An electron around a charged core in a ring with a magnetic field and Robin walls: local-energy bounds

In effective atomic units, H = ½(−i∇ + A)² − 1/r acts in the 2D continuum region 1 < r < 2, with ∂ψ/∂r = −0.25ψ at r = 1 and ∂ψ/∂r = 0.25ψ at r = 2. The vector potential A_φ = r describes a uniform field B = 2. States go as e^(imφ). Bound E, the second level with m = −1, from both sides. Levels are counted within that sector.

Bounds, including intermediate ones, are rounded outwards (lower ones down, upper ones up). Gaps and shortfalls come from the printed numbers.

Here ½(m/r + A_φ)² = 0.5/r² − 1 + ½r². Since −1/r − 1 + ½r² ≥ −1.5, and the second level without it is at least 4.896, E ≥ 3.396.

Put r = 1 + x and write the radial function as f(x). On 0 < x < 1,
  Hf = [−(1 + 2x + x²)f″ − (1 + x)f′ − (2 + 2x − 4x² − 4x³ − x⁴)f]/(2 + 4x + 2x²).
The boundary conditions are f′(0) = −(1/4)f(0) and f′(1) = (1/4)f(1). Any such f with one simple node and a bounded local energy e = Hf/f is the second eigenfunction of H − e, with eigenvalue 0, so E lies between the extremes of e. The node is put at x = 1/2. For e to stay finite, f needs f″(1/2) = −(2/3)f′(1/2).

The simplest choice is f = 836 − 209x − 5263x² + 5364x³ − 1380x⁴ = (1 − 2x)(836 + 1463x − 2337x² + 690x³). Then e = (9063 + 16475x + 4390x² + 1450x³ − 4040x⁴ − 5125x⁵ + 423x⁶ + 690x⁷)/(1672 + 6270x + 2850x² − 5042x³ − 1914x⁴ + 1380x⁵), which is least near x = 0.49 and greatest at x = 0, so 3.77 ≤ E ≤ 477/88.

Degree 6 allows:
  f = (1 − 2x)(20 + 35x − 33x² − 45x³ + 57x⁴ − 18x⁵) = 20 − 5x − 103x² + 21x³ + 147x⁴ − 132x⁵ + 36x⁶,
  f′ = −5 − 206x + 63x² + 588x³ − 660x⁴ + 216x⁵,
  f″ = −206 + 126x + 1764x² − 2640x³ + 1080x⁴,
  (2 + 4x + 2x²)·Hf = 171 + 467x − 1371x² − 1441x³ + 1760x⁴ + 561x⁵ − 535x⁶ + 9x⁷ − 237x⁸ + 12x⁹ + 36x¹⁰,
  e = (171 + 809x + 247x² − 947x³ − 134x⁴ + 293x⁵ + 51x⁶ + 111x⁷ − 15x⁸ − 18x⁹)/(40 + 150x + 114x² − 152x³ − 132x⁴ + 102x⁵ + 42x⁶ − 36x⁷).
Expand both polynomials in x^j(1 − x)^(9 − j):
j | numerator | denominator | ratio
0 | 171 | 40 | 4.275
1 | 2348 | 510 | 4.604
2 | 12875 | 2754 | 4.675
3 | 37798 | 8206 | 4.606
4 | 66221 | 14790 | 4.477
5 | 72239 | 16692 | 4.328
6 | 49256 | 11840 | 4.160
7 | 20472 | 5136 | 3.986
8 | 4920 | 1248 | 3.942
9 | 568 | 128 | 4.438
The denominators are positive, so f has no other zero and e is a weighted mean of the ratios. Rows 8 and 2, rounded outwards, prove 3.942 ≤ E ≤ 4.676. Subdivision sharpens that to 4.089 ≤ E ≤ 4.579, with e least near x = 0.81.

The next level in the sector is Δ ≈ 14.8 higher. Polynomials that share a numerical solution's node, near x = 0.5084, are fitted to flatten e about its energy. Checked exactly, they give:
degree | lower | upper | gap/Δ | seconds
6 | 4.315 | 4.348 | 0.0022 | 0.01
8 | 4.33763 | 4.33804 | 2.8e-5 | 0.03
10 | 4.3378332 | 4.3378403 | 4.8e-7 | 0.03

At E ≈ 4.338 the eigenfunction's series begins 1 − 0.25x − 5.21x² + 2.47x³ + 3.30x⁴ − 1.75x⁵, and f/20 begins 1 − 0.25x − 5.15x² + 1.05x³ + 7.35x⁴ − 6.6x⁵. The printed f of degree 6 has ⟨r⟩ ≈ 1.522, against 1.506 for the eigenfunction (both uncertified). Its bounds are 0.033 Δ apart, while its mean energy is only 2.9e-4 Δ below E (from unrounded values). With the node held at 1/2, the fit of degree 10 gives only 4.12 ≤ E ≤ 4.57, a gap of 0.030 Δ. The comparison bound falls short of the best upper bound by 0.064 Δ (potential's minimum).

Local-energy bounds on the lowest level at five values of m:
m | lower | upper
1 | 1.521 | 1.522
0 | 0.271 | 0.272
−1 | −0.479 | −0.478
−2 | −0.753 | −0.752
−3 | −0.614 | −0.613
So E lies above the lowest levels of m = 1, 0, −1, −2 and −3.